Is the CCSD density matrix that of any state? HMgCl with Cl–Mg–H at 105°, (8e, 8o)

The model geometry is linear, with these bond lengths in Å: Mg–Cl 2.21; Mg–H 1.69. From there the angle Cl–Mg–H is set to 105°. H is the Coulomb Hamiltonian of 8 electrons in the 8 natural orbitals of a ¹A′ CASSCF/def2-SVP solution, with 11 inner orbitals (9 a′, 2 a″) kept full. This finite model is defined by its integrals in double precision, and its lower bounds say nothing about the continuum.

Orbitals (Cs labels; main atomic weights; outer means beyond the valence shells):
1 (a′): Cl 3p
2 (a″): Cl 3pπ
3 (a′): on Cl; Cl 3p 83%, Cl 3s 11%
4 (a′): σ(Mg–H); H 1s 66%, Mg 3s 24%
5 (a′): σ*(Mg–H); Mg 3s 45%, H 1s 32%
6 (a′), 7 (a″), 8 (a′): outer Cl d

The determinant Φ with occupations |22220000⟩ lies at −659.5002 hartree. E is H's lowest singlet eigenvalue, in millihartree (mEh) from there, and −E will be called the correlation energy. Which positivity conditions do the CCSD moments break, and does that take the CCSD energy below E?

Energy bounds are rounded outwards (lower ones down, upper ones up), and the Hartree–Fock, MP2, CCSD and CCSD(T) energies towards E. The bounds' gaps, and the percentages that follow, come from the printed numbers.

⟨H⟩ is linear in the one- and two-electron density matrices (the moments), so its minimum under conditions that every state obeys is a lower bound, here certified in interval arithmetic. The minimizing moments are called the optimum. With annihilators a, occupations n = a†a and their total N, ⟨B†B⟩ ≥ 0 for any linear combination B of monomials aa (D), a†a† (Q) or a†a (G). For aaa (T1) or a†aa (T2), the three-electron terms cancel in ⟨B†B + BB†⟩ ≥ 0. The moments are spin-invariant, and obey the sum rules ⟨X(N − 8)⟩ = ⟨XS_z⟩ = 0 for X = 1 or a†a.

Full CI (924 ¹A′ functions) gives a state Ψ with the leading weights |22220000⟩ 0.952, |22202000⟩ 0.026, |12120101⟩ 0.0035, |21120110⟩ 0.0033, |22020200⟩ 0.0026, |11220011⟩ 0.0021. Ψ proves E ≤ −66.966 and is numerically exact, so a lower bound's gap to that is its own slack. MP2, CCSD (iterated from the CISD amplitudes) and CCSD(T) are floating-point values for the same H, on the restricted Hartree–Fock solution that Φ relaxes to. Its HOMO–LUMO gap is 0.63 hartree. In mEh from Φ, it lies at −0.107, MP2 at −52.090, CCSD at −66.829 and CCSD(T) at −66.889.

The CCSD moments are symmetrized matrix elements between its left (Λ) and right states. They obey the sum rules and give its energy, but since the two states differ, squares need not be positive. Like the optima, they are uncertified. In this selection, n with no arrow counts both spins, and S is an orbital's spin.
rounded mean of | Ψ | CCSD | DQG+T1+T2 | DQG
n₁ | 1.990 | 1.990 | 1.989 | 1.986
n₂ | 1.989 | 1.990 | 1.989 | 1.986
n₃ | 1.979 | 1.979 | 1.979 | 1.981
n₄ | 1.945 | 1.945 | 1.945 | 1.944
n₅ | 0.055 | 0.055 | 0.055 | 0.057
n₆ | 0.015 | 0.015 | 0.015 | 0.017
n₇ | 0.013 | 0.013 | 0.014 | 0.014
n₈ | 0.013 | 0.013 | 0.013 | 0.014
a†₅↑a†₅↓a₄↓a₄↑ | −0.162 | −0.162 | −0.162 | −0.163
a†₆↑a†₆↓a₃↓a₃↑ | −0.052 | −0.052 | −0.052 | −0.045
a†₇↑a†₇↓a₃↓a₃↑ | −0.041 | −0.041 | −0.041 | −0.047
S₃·S₆ | −0.005 | −0.005 | −0.005 | −0.006
S₂·S₇ | −0.005 | −0.005 | −0.005 | −0.005

An eigenvalue is the least value of a condition's mean square over B with coefficients of norm 1. For the CCSD moments:
condition | eigenvalue | its operator B
D | −0.00002 | 0.53 a₆↓a₆↑ − 0.48 a₆↓a₅↑ + 0.48 a₆↑a₅↓ + 0.38 a₅↓a₅↑ + 0.18 a₈↓a₈↑ + …
Q | −0.00002 | 0.57 a†₂↑a†₂↓ + 0.53 a†₁↑a†₁↓ + 0.37 a†₃↑a†₄↓ − 0.37 a†₃↓a†₄↑ + 0.30 a†₄↑a†₄↓ + …
G | −0.00002 | 0.38 a†₁↑a₆↑ + 0.38 a†₁↓a₆↓ − 0.33 a†₄↑a₅↑ − 0.33 a†₄↓a₅↓ − 0.29 a†₃↑a₈↑ + …
T1 | above −10⁻⁵ | –
T2 | −0.00006 | 0.44 n₅↑a₄↑ + 0.44 n₅↓a₄↑ − 0.35 n₄↓a₄↑ − 0.22 a†₆↑a₅↑a₄↑ − 0.21 a†₄↓a₅↓a₅↑ + …

CCSD violates D, for example on orbitals 1 [Cl 3p], 3 [on Cl], 4 [σ(Mg–H)] and 6, 8 [outer Cl d]. Take B₁ = a₃↑a₁↑, B₂ = a₄↑a₁↑ and B₃ = a₈↑a₆↑.
rounded mean of | Ψ | CCSD
B₁†B₁ = n₁↑n₃↑ | 0.985542 | 0.985594
B₂†B₂ = n₁↑n₄↑ | 0.967533 | 0.967534
B₃†B₃ = n₆↑n₈↑ | 0.001189 | 0.001119
B₁†B₂ = n₁↑a†₃↑a₄↑ | −0.000151 | −0.000220
B₁†B₃ = a†₁↑a†₃↑a₈↑a₆↑ | 0.033189 | 0.033058
B₂†B₃ = a†₁↑a†₄↑a₈↑a₆↑ | −0.004209 | −0.004155
For B = 6B₁ − B₂ − 174B₃, the last column gives ⟨B†B⟩ = 36×0.985594 + 0.967534 + 30276×0.001119 + 12×0.000220 − 2088×0.033058 − 348×0.004155 = −0.140642, against 1.683657 in Ψ.

CCSD violates Q, for example on orbitals 1 [Cl 3p], 3 [on Cl], 5 [σ*(Mg–H)] and 6, 8 [outer Cl d]. Take B₁ = a†₆↑a†₈↑, B₂ = a†₅↑a†₈↑ and B₃ = a†₁↑a†₃↑.
rounded mean of | Ψ | CCSD
B₁†B₁ = (1−n₆↑)(1−n₈↑) = 1 − n₆↑ − n₈↑ + n₆↑n₈↑ | 0.987103 | 0.987155
B₂†B₂ = (1−n₅↑)(1−n₈↑) = 1 − n₅↑ − n₈↑ + n₅↑n₈↑ | 0.966115 | 0.966083
B₃†B₃ = (1−n₁↑)(1−n₃↑) = 1 − n₁↑ − n₃↑ + n₁↑n₃↑ | 0.001203 | 0.001128
B₁†B₂ = −(1 − n₈↑)a†₅↑a₆↑ | 0.000195 | 0.000239
B₁†B₃ = a₈↑a₆↑a†₁↑a†₃↑ = a†₁↑a†₃↑a₈↑a₆↑ | 0.033189 | 0.033058
B₂†B₃ = a₈↑a₅↑a†₁↑a†₃↑ = a†₁↑a†₃↑a₈↑a₅↑ | 0.005695 | 0.005616
For B = 5B₁ + B₂ − 142B₃, the last column gives ⟨B†B⟩ = 25×0.987155 + 0.966083 + 20164×0.001128 + 10×0.000239 − 1420×0.033058 − 284×0.005616 = −0.144964, against 1.157172 in Ψ.

The lower bounds L are:
conditions | L | gap over −E | seconds
DQ | −274.649 | 310% | 0.3
DQG | −71.336 | 6.5% | 0.3
DQG+T1 | −67.783 | 1.2% | 0.8
DQG+T1+T2 | −67.019 | 0.079% | 5.8
Each comes with an identity ⟨H⟩ − L = a sum of squares, which holds for any moments that obey the sum rules. Split by condition, the certificates found give, in mEh:
certificate | moments | D | Q | G | T1 | T2 | rounding | ⟨H⟩ − L
DQ | Ψ | 100.991 | 106.691 | – | – | – | 0.001 | 207.683
DQ | CCSD | 101.424 | 106.396 | – | – | – | 0.000 | 207.820
DQG | Ψ | 1.314 | 0.196 | 2.860 | – | – | 0.000 | 4.370
DQG | CCSD | 1.305 | 0.190 | 3.012 | – | – | 0.000 | 4.507
DQG+T1 | Ψ | 0.076 | 0.038 | 0.314 | 0.388 | – | 0.001 | 0.817
DQG+T1 | CCSD | 0.003 | 0.025 | 0.549 | 0.376 | – | 0.001 | 0.954
DQG+T1+T2 | Ψ | 0.000 | 0.000 | 0.033 | 0.001 | 0.018 | 0.001 | 0.053
DQG+T1+T2 | CCSD | 0.000 | 0.000 | 0.095 | 0.002 | 0.093 | 0.000 | 0.190

CCSD is at least 0.137 mEh above E (about 0.20% of −E), although no state has its moments. CCSD(T) is at least 0.077 mEh above E (about 0.11% of −E). MP2 is at least 14.876 mEh above E (about 22% of −E).